Order of two Bloch levels at M in a hexagonal lattice with space group P6

A particle in the infinite continuum has H = −∇² + V, with

V = 0.4 C₁ + 0.2 C₂ − 0.2 C₃ + 0.1 C₄
C₁ = sin z
C₂ = [cos x + cos y + cos(x − y)] cos z
C₃ = cos(2x − y) + cos(x − 2y) + cos(x + y)
C₄ = cos(3x − y) + cos(2x − 3y) + cos(x + 2y)

The coordinates are the phases bᵢ·r of the cell's reciprocal basis, so ∇² = ∂x² + ∂x∂y + ∂y² + 1.5∂z², with energies in units of ħ²b₁²/2m. Reciprocal vectors G = (h, j, l) have integer entries, and |G|² = h² + hj + j² + 1.5l².

At Bloch vector k = (1/2, 0, 0), sector A is even under (x, y, z) → (−x, −y, z). Sector B is odd under (−x, −y, z). Bound their lowest levels, E_A and E_B, and Δ = E_B − E_A.

Bounds are rounded outwards (lower ones down, upper ones up), and each term in a sum's upper bound is rounded up. Percentages, and bounds on Δ for this V, come from the printed numbers.

Term by term V ≥ −(0.4×1 + 0.2×3 + 0.2×3 + 0.1×3) = −1.9, and subdividing the cell proves V ≥ v = −1.26.

Sector A has symmetrized waves of kinetic energy 0.25, 0.75, 1.75, …, of which 18 are needed.

function | kinetic energy t | mean square
f₁ = cos(x/2) | 0.25 | 1/2
f₂ = cos(3x/2 − y) | 1.75 | 1/2
f₃ = cos(x/2 + y) | 1.75 | 1/2
f₄ = cos(x/2) cos z | 1.75 | 1/4
f₅ = cos(x/2) sin z | 1.75 | 1/4
f₆ = cos(x/2 − y) cos z | 2.25 | 1/4
f₇ = cos(3x/2 − y) cos z | 3.25 | 1/4
f₈ = cos(3x/2 − 2y) | 3.25 | 1/2
f₉ = cos(x/2 + y) cos z | 3.25 | 1/4
f₁₀ = cos(x/2 − 2y) | 3.25 | 1/2
f₁₁ = cos(3x/2) cos z | 3.75 | 1/4
f₁₂ = cos(5x/2 − y) | 4.75 | 1/2
f₁₃ = cos(3x/2 + y) | 4.75 | 1/2
f₁₄ = cos(x/2 + 2y) | 5.25 | 1/2
f₁₅ = cos(3x/2 − 3y) | 6.75 | 1/2
f₁₆ = cos(5x/2 − 3y) | 7.75 | 1/2
f₁₇ = cos(3x/2 + 2y) | 9.25 | 1/2
f₁₈ = cos(7x/2 − y) | 9.75 | 1/2

C₁f₁ = f₅
C₂f₁ = (1/2) f₄ + f₆ + (1/2) f₇ + (1/2) f₉ + (1/2) f₁₁
C₃f₁ = (1/2) f₂ + (1/2) f₃ + (1/2) f₈ + (1/2) f₁₀ + (1/2) f₁₂ + (1/2) f₁₃
C₄f₁ = (1/2) f₁₂ + (1/2) f₁₄ + (1/2) f₁₅ + (1/2) f₁₆ + (1/2) f₁₇ + (1/2) f₁₈
Vf₁ = −0.1 f₂ − 0.1 f₃ + 0.1 f₄ + 0.4 f₅ + 0.2 f₆ + 0.1 f₇ − 0.1 f₈ + 0.1 f₉ − 0.1 f₁₀ + 0.1 f₁₁ − 0.05 f₁₂ − 0.1 f₁₃ + 0.05 f₁₄ + 0.05 f₁₅ + 0.05 f₁₆ + 0.05 f₁₇ + 0.05 f₁₈

So f₁ has energy θ = 0.25, and squared couplings (after normalization) w₂ = 0.1² = 0.01, w₃ = 0.1² = 0.01, w₄ = 0.1²/2 = 0.005, w₅ = 0.4²/2 = 0.08, w₆ = 0.2²/2 = 0.02, w₇ = 0.1²/2 = 0.005, w₈ = 0.1² = 0.01, w₉ = 0.1²/2 = 0.005, w₁₀ = 0.1² = 0.01, w₁₁ = 0.1²/2 = 0.005, w₁₂ = 0.05² = 0.0025, w₁₃ = 0.1² = 0.01, w₁₄ = 0.05² = 0.0025, w₁₅ = 0.05² = 0.0025, w₁₆ = 0.05² = 0.0025, w₁₇ = 0.05² = 0.0025 and w₁₈ = 0.05² = 0.0025. Orthogonal to f₁, H ≥ t + v ≥ 0.75 − 1.26 = −0.51. By the Schur complement, any E below −0.51 with Σ w/(t + v − E) ≤ θ − E is a lower bound. At E = −0.52 the sum is 0.105/1.01 + 0.02/1.51 + 0.03/2.51 + 0.005/3.01 + 0.0125/4.01 + 0.0025/4.51 + 0.0025/6.01 + 0.0025/7.01 + 0.0025/8.51 + 0.0025/9.01 ≤ 0.104 + 0.014 + 0.012 + 0.002 + 0.004 + 0.001 + 0.001 + 0.001 + 0.001 + 0.001 = 0.141, and θ − E = 0.77, so E_A ≥ −0.52. Temple's inequality gives nothing from f₁, since −0.51, the bound on the sector's second level, doesn't exceed θ. V averages 0 in f₅, so f₁ + u f₅ has energy (0.25 + 0.4 u + 0.875 u²)/(1 + 0.5 u²), and u = −0.26 gives E_A ≤ 0.20.

Sector B starts at t = 0.25, 0.75, 1.75, …, of which 17 are needed.

function | t | mean square
g₁ = sin(x/2) | 0.25 | 1/2
g₂ = sin(3x/2 − y) | 1.75 | 1/2
g₃ = sin(x/2 + y) | 1.75 | 1/2
g₄ = sin(x/2) sin z | 1.75 | 1/4
g₅ = sin(x/2) cos z | 1.75 | 1/4
g₆ = sin(3x/2 − y) cos z | 3.25 | 1/4
g₇ = sin(3x/2 − 2y) | 3.25 | 1/2
g₈ = sin(x/2 + y) cos z | 3.25 | 1/4
g₉ = sin(x/2 − 2y) | 3.25 | 1/2
g₁₀ = sin(3x/2) cos z | 3.75 | 1/4
g₁₁ = sin(5x/2 − y) | 4.75 | 1/2
g₁₂ = sin(3x/2 + y) | 4.75 | 1/2
g₁₃ = sin(x/2 + 2y) | 5.25 | 1/2
g₁₄ = sin(3x/2 − 3y) | 6.75 | 1/2
g₁₅ = sin(5x/2 − 3y) | 7.75 | 1/2
g₁₆ = sin(3x/2 + 2y) | 9.25 | 1/2
g₁₇ = sin(7x/2 − y) | 9.75 | 1/2

C₁g₁ = g₄
C₂g₁ = −(1/2) g₅ + (1/2) g₆ + (1/2) g₈ + (1/2) g₁₀
C₃g₁ = −(1/2) g₂ − (1/2) g₃ + (1/2) g₇ − (1/2) g₉ + (1/2) g₁₁ + (1/2) g₁₂
C₄g₁ = −(1/2) g₁₁ − (1/2) g₁₃ − (1/2) g₁₄ + (1/2) g₁₅ + (1/2) g₁₆ + (1/2) g₁₇
Vg₁ = 0.1 g₂ + 0.1 g₃ + 0.4 g₄ − 0.1 g₅ + 0.1 g₆ − 0.1 g₇ + 0.1 g₈ + 0.1 g₉ + 0.1 g₁₀ − 0.15 g₁₁ − 0.1 g₁₂ − 0.05 g₁₃ − 0.05 g₁₄ + 0.05 g₁₅ + 0.05 g₁₆ + 0.05 g₁₇

Here θ = 0.25, and w₂ = 0.1² = 0.01, w₃ = 0.1² = 0.01, w₄ = 0.4²/2 = 0.08, w₅ = 0.1²/2 = 0.005, w₆ = 0.1²/2 = 0.005, w₇ = 0.1² = 0.01, w₈ = 0.1²/2 = 0.005, w₉ = 0.1² = 0.01, w₁₀ = 0.1²/2 = 0.005, w₁₁ = 0.15² = 0.0225, w₁₂ = 0.1² = 0.01, w₁₃ = 0.05² = 0.0025, w₁₄ = 0.05² = 0.0025, w₁₅ = 0.05² = 0.0025, w₁₆ = 0.05² = 0.0025 and w₁₇ = 0.05² = 0.0025. E must stay below 0.75 − 1.26 = −0.51. At E = −0.52 the sum is 0.105/1.01 + 0.03/2.51 + 0.005/3.01 + 0.0325/4.01 + 0.0025/4.51 + 0.0025/6.01 + 0.0025/7.01 + 0.0025/8.51 + 0.0025/9.01 ≤ 0.104 + 0.012 + 0.002 + 0.009 + 0.001 + 0.001 + 0.001 + 0.001 + 0.001 = 0.132, and θ − E = 0.77, so E_B ≥ −0.52. Temple fails, as −0.51 ≤ θ. V averages 0 in g₄, so g₁ + u g₄ has energy (0.25 + 0.4 u + 0.875 u²)/(1 + 0.5 u²), and u = −0.26 gives E_B ≤ 0.20.

So far −0.72 ≤ Δ ≤ 0.72, which leaves the order open. Now let P project on a sector's n functions of least kinetic energy, listed above or not. Ritz's upper bound ignores the rest. Schur's lower bound keeps the couplings to them, but lowers V to −1.26 among them. Aronszajn's lowers W = V + 1.26 ≥ 0 to WP(PWP)⁻¹PW, and also bounds the second level, which Temple's inequality needs.

sector | n | Ritz (upper) | Schur | Aronszajn | Temple | (upper − best lower)/splitting | time
A | 1 | 0.25 | −0.52 | −0.52 | no bound | 1.1×10⁴% | 4 ms
A | 6 | 0.182 | 0.127 | 0.131 | −0.175 | 733% | 4 ms
A | 15 | 0.158 | 0.147 | 0.147 | 0.057 | 158% | 7 ms
A | 39 | 0.15052 | 0.14959 | 0.14959 | 0.13246 | 13% | 13 ms
A | 90 | 0.149734 | 0.149721 | 0.149721 | 0.149318 | 0.19% | 31 ms
A | 177 | 0.14972307 | 0.14972259 | 0.14972259 | 0.14969792 | 0.0069% | 0.1 s
B | 1 | 0.25 | −0.52 | −0.52 | no bound | 1.1×10⁴% | 4 ms
B | 6 | 0.182 | 0.146 | 0.148 | −0.015 | 489% | 5 ms
B | 15 | 0.169 | 0.153 | 0.153 | 0.073 | 230% | 7 ms
B | 39 | 0.1580 | 0.1564 | 0.1564 | 0.1399 | 23% | 13 ms
B | 90 | 0.156691 | 0.156675 | 0.156675 | 0.156355 | 0.23% | 34 ms
B | 177 | 0.15667762 | 0.15667689 | 0.15667689 | 0.15665305 | 0.010% | 0.1 s

Hence 0.00695382 ≤ Δ ≤ 0.00695503, and A is lower. Among all the levels at this k (uncertified), E_A is band 1 and E_B is band 2.

First-order perturbation theory gives Δ = 0, missing the splitting. Second order gives 0.25 − 0.105/1.5 − 0.02/2 − 0.03/3 − 0.005/3.5 − 0.0125/4.5 − 0.0025/5 − 0.0025/6.5 − 0.0025/7.5 − 0.0025/9 − 0.0025/9.5 ≈ 0.15403 for A, which is provably too high, by about 62% of |Δ|. For B it gives 0.25 − 0.105/1.5 − 0.03/3 − 0.005/3.5 − 0.0325/4.5 − 0.0025/5 − 0.0025/6.5 − 0.0025/7.5 − 0.0025/9 − 0.0025/9.5 ≈ 0.15959, which is provably too high, by about 42% of |Δ|.

With λV in place of V, the two unrounded second-order sums predict Δ ≈ 0.005556 λ².

λ | predicted | certified Δ
−1 | 0.00556 | [0.00358, 0.00359]
0.25 | 0.000347 | [0.000375, 0.000376]
0.5 | 0.00139 | [0.00160, 0.00161]
1 | 0.00556 | [0.00695, 0.00696]
2 | 0.0222 | [0.0276, 0.0277]
4 | 0.0889 | [0.0590, 0.0597]